Anticommuting sets for the Ising model in a tilted field on the complete bipartite graph of 2 + 3 sites

Each site has a spin ½ with Pauli matrices X, Y, Z, and a string is a product of these. Enclose the lowest eigenvalue E₀ of
  (a) H = −Z₁Z₃ − Z₁Z₄ − Z₁Z₅ − Z₂Z₃ − 2Z₂Z₄ − 2Z₂Z₅ − 2X₁ − 2X₂ − 2X₃ − 2X₄ − 2X₅ − 2Z₁ − Z₂ − Z₃ − Z₄ − Z₅
  (b) H = −Z₁Z₃ − Z₁Z₄ − Z₁Z₅ − Z₂Z₃ − Z₂Z₄ − Z₂Z₅ − X₁ − X₂ − X₃ − X₄ − X₅ − 2Z₁ − 2Z₂ − Z₃ − Z₄ − Z₅

Bounds are rounded outwards (lower ones down, upper ones up). Percentages come from the rounded numbers as printed.

(a) Giving each term its own lowest eigenvalue, E₀ ≥ −24. These terms anticommute:
  Z₁Z₃ with X₁, X₃
  Z₁Z₄ with X₁, X₄
  Z₁Z₅ with X₁, X₅
  Z₂Z₃ with X₂, X₃
  Z₂Z₄ with X₂, X₄
  Z₂Z₅ with X₂, X₅
  X₁ with Z₁
  X₂ with Z₂
  X₃ with Z₃
  X₄ with Z₄
  X₅ with Z₅
A sum Σ aP of mutually anticommuting strings squares to Σ a², so it is at least −√(Σ a²). Splitting the terms into such groups,
  −2X₁ − 2Z₁ ≥ −√(4 + 4) = −2√2
  −2X₂ − Z₂ ≥ −√(4 + 1) = −√5
  −2X₃ − Z₃ ≥ −√(4 + 1) = −√5
  −2X₄ − 2Z₂Z₄ ≥ −√(4 + 4) = −2√2
  −2X₅ − 2Z₂Z₅ ≥ −√(4 + 4) = −2√2
  −Z₁Z₃ − Z₂Z₃ − Z₄ − Z₁Z₄ − Z₅ − Z₁Z₅ ≥ −6 (term by term)
and E₀ ≥ −6 − 6√2 − 2√5 ≥ −18.9575.

Putting a = ⟨P⟩ gives Σ⟨P⟩² ≤ 1 on any such set. These inequalities can be added with weights, even where the sets overlap. The weighted sets
  4 × {X₁, Z₁}
  2 × {X₂, Z₂}
  2 × {X₃, Z₃}
  2 × {Z₁Z₃, X₃}
  2 × {Z₂Z₃, X₃}
  2 × {X₄, Z₄}
  1 × {Z₁Z₄, X₁}
  1 × {Z₁Z₄, X₄}
  1 × {Z₂Z₄, X₂}
  3 × {Z₂Z₄, X₄}
  2 × {X₅, Z₅}
  2 × {Z₁Z₅, X₅}
  2 × {Z₂Z₅, X₂}
  2 × {Z₂Z₅, X₅}
add up to 2⟨Z₁Z₃⟩² + 2⟨Z₁Z₄⟩² + 2⟨Z₁Z₅⟩² + 2⟨Z₂Z₃⟩² + 4⟨Z₂Z₄⟩² + 4⟨Z₂Z₅⟩² + 5⟨X₁⟩² + 5⟨X₂⟩² + 6⟨X₃⟩² + 6⟨X₄⟩² + 6⟨X₅⟩² + 4⟨Z₁⟩² + 2⟨Z₂⟩² + 2⟨Z₃⟩² + 2⟨Z₄⟩² + 2⟨Z₅⟩² ≤ 28. By Cauchy–Schwarz, with each squared coupling divided by its coefficient in that sum,
  ⟨H⟩² ≤ 28·(1/2 + 1/2 + 1/2 + 1/2 + 4/4 + 4/4 + 4/5 + 4/5 + 4/6 + 4/6 + 4/6 + 4/4 + 1/2 + 1/2 + 1/2 + 1/2) = 1484/5,
so E₀ ≥ −17.2279.

For an upper bound, take these blocks side by side (unnormalized, with Z = 1 on ↑):
  5|↑⟩ + |↓⟩ on site 1, with ⟨X₁⟩ = 5/13, ⟨Z₁⟩ = 12/13
  5|↑⟩ + |↓⟩ on site 2, with ⟨X₂⟩ = 5/13, ⟨Z₂⟩ = 12/13
  3|↑⟩ + |↓⟩ on site 3, with ⟨X₃⟩ = 3/5, ⟨Z₃⟩ = 4/5
  4|↑⟩ + |↓⟩ on site 4, with ⟨X₄⟩ = 8/17, ⟨Z₄⟩ = 15/17
  4|↑⟩ + |↓⟩ on site 5, with ⟨X₅⟩ = 8/17, ⟨Z₅⟩ = 15/17
A term's mean is the product of its parts' means in the blocks. This gives ⟨H⟩ = −(12/13)·(4/5) − (12/13)·(15/17) − (12/13)·(15/17) − (12/13)·(4/5) − 2·(12/13)·(15/17) − 2·(12/13)·(15/17) − 2·(5/13) − 2·(5/13) − 2·(3/5) − 2·(8/17) − 2·(8/17) − 2·(12/13) − 12/13 − 4/5 − 15/17 − 15/17 ≤ −16.3185.

Hence −17.2279 ≤ E₀ ≤ −16.3185, a gap of 5.6% of the trial energy's depth below the spectrum's mean (at 0). Numerically (uncertified) E₀ ≈ −16.3551, so the lower bound has 96% of the slack. In the numerical ground state the sets have Σ⟨P⟩² ≈ 1.00, 0.99, 1.00, 0.90, 0.91, 1.00, 0.81, 0.88, 0.82, 0.91, 1.00, 0.88, 0.82, 0.91. Equality in the bound would need, among other things, ⟨X₂⟩ ≈ 0.65, ⟨X₁⟩ ≈ 0.65 and ⟨X₄⟩ ≈ 0.54, where that state has 0.37, 0.41 and 0.48.

(b) Term by term, E₀ ≥ −18. Grouping the terms,
  −X₁ − 2Z₁ ≥ −√(1 + 4) = −√5
  −X₂ − 2Z₂ ≥ −√(1 + 4) = −√5
  −X₃ − Z₃ ≥ −√(1 + 1) = −√2
  −X₄ − Z₄ ≥ −√(1 + 1) = −√2
  −X₅ − Z₅ ≥ −√(1 + 1) = −√2
  −Z₁Z₃ − Z₂Z₃ − Z₁Z₄ − Z₂Z₄ − Z₁Z₅ − Z₂Z₅ ≥ −6 (term by term)
and E₀ ≥ −6 − 3√2 − 2√5 ≥ −14.7148.

The weighted sets
  4 × {X₁, Z₁}
  4 × {X₂, Z₂}
  2 × {X₃, Z₃}
  1 × {Z₁Z₃, X₁}
  1 × {Z₁Z₃, X₃}
  2 × {Z₂Z₃, X₃}
  2 × {X₄, Z₄}
  2 × {Z₁Z₄, X₄}
  2 × {Z₂Z₄, X₄}
  2 × {X₅, Z₅}
  2 × {Z₁Z₅, X₅}
  1 × {Z₂Z₅, X₂}
  1 × {Z₂Z₅, X₅}
add up to 2⟨Z₁Z₃⟩² + 2⟨Z₁Z₄⟩² + 2⟨Z₁Z₅⟩² + 2⟨Z₂Z₃⟩² + 2⟨Z₂Z₄⟩² + 2⟨Z₂Z₅⟩² + 5⟨X₁⟩² + 5⟨X₂⟩² + 5⟨X₃⟩² + 6⟨X₄⟩² + 5⟨X₅⟩² + 4⟨Z₁⟩² + 4⟨Z₂⟩² + 2⟨Z₃⟩² + 2⟨Z₄⟩² + 2⟨Z₅⟩² ≤ 26. By Cauchy–Schwarz,
  ⟨H⟩² ≤ 26·(1/2 + 1/2 + 1/2 + 1/2 + 1/2 + 1/2 + 1/5 + 1/5 + 1/5 + 1/6 + 1/5 + 4/4 + 4/4 + 1/2 + 1/2 + 1/2) = 2912/15,
so E₀ ≥ −13.9332.

For an upper bound, take these blocks side by side:
  7|↑↑⟩ + |↑↓⟩ + |↓↑⟩ on sites 1 and 3, with ⟨X₁⟩ = ⟨X₃⟩ = 14/51, ⟨Z₁⟩ = ⟨Z₃⟩ = 49/51, ⟨Z₁Z₃⟩ = 47/51
  7|↑↑↑⟩ + |↑↑↓⟩ + |↑↓↑⟩ + |↓↑↑⟩ on sites 2, 4 and 5, with ⟨X₂⟩ = ⟨X₄⟩ = ⟨X₅⟩ = 7/26, ⟨Z₂⟩ = ⟨Z₄⟩ = ⟨Z₅⟩ = 25/26, ⟨Z₂Z₄⟩ = ⟨Z₂Z₅⟩ = 12/13
This gives ⟨H⟩ = −47/51 − (49/51)·(25/26) − (49/51)·(25/26) − (25/26)·(49/51) − 12/13 − 12/13 − 14/51 − 7/26 − 14/51 − 7/26 − 7/26 − 2·(49/51) − 2·(25/26) − 49/51 − 25/26 − 25/26 = −3011/221 ≤ −13.6244.

Hence −13.9332 ≤ E₀ ≤ −13.6244, a gap of 2.3% of the trial energy's depth below the spectrum's mean (at 0). Numerically E₀ ≈ −13.6932, so the lower bound has 78% of the slack. In the ground state the sets have Σ⟨P⟩² ≈ 1.00, 1.00, 1.00, 0.90, 0.96, 0.96, 1.00, 0.96, 0.96, 1.00, 0.96, 0.90, 0.96. Equality in the bound would need, among other things, ⟨X₁⟩ ≈ 0.37, ⟨X₂⟩ ≈ 0.37 and ⟨X₃⟩ ≈ 0.37, where that state has 0.20, 0.20 and 0.32.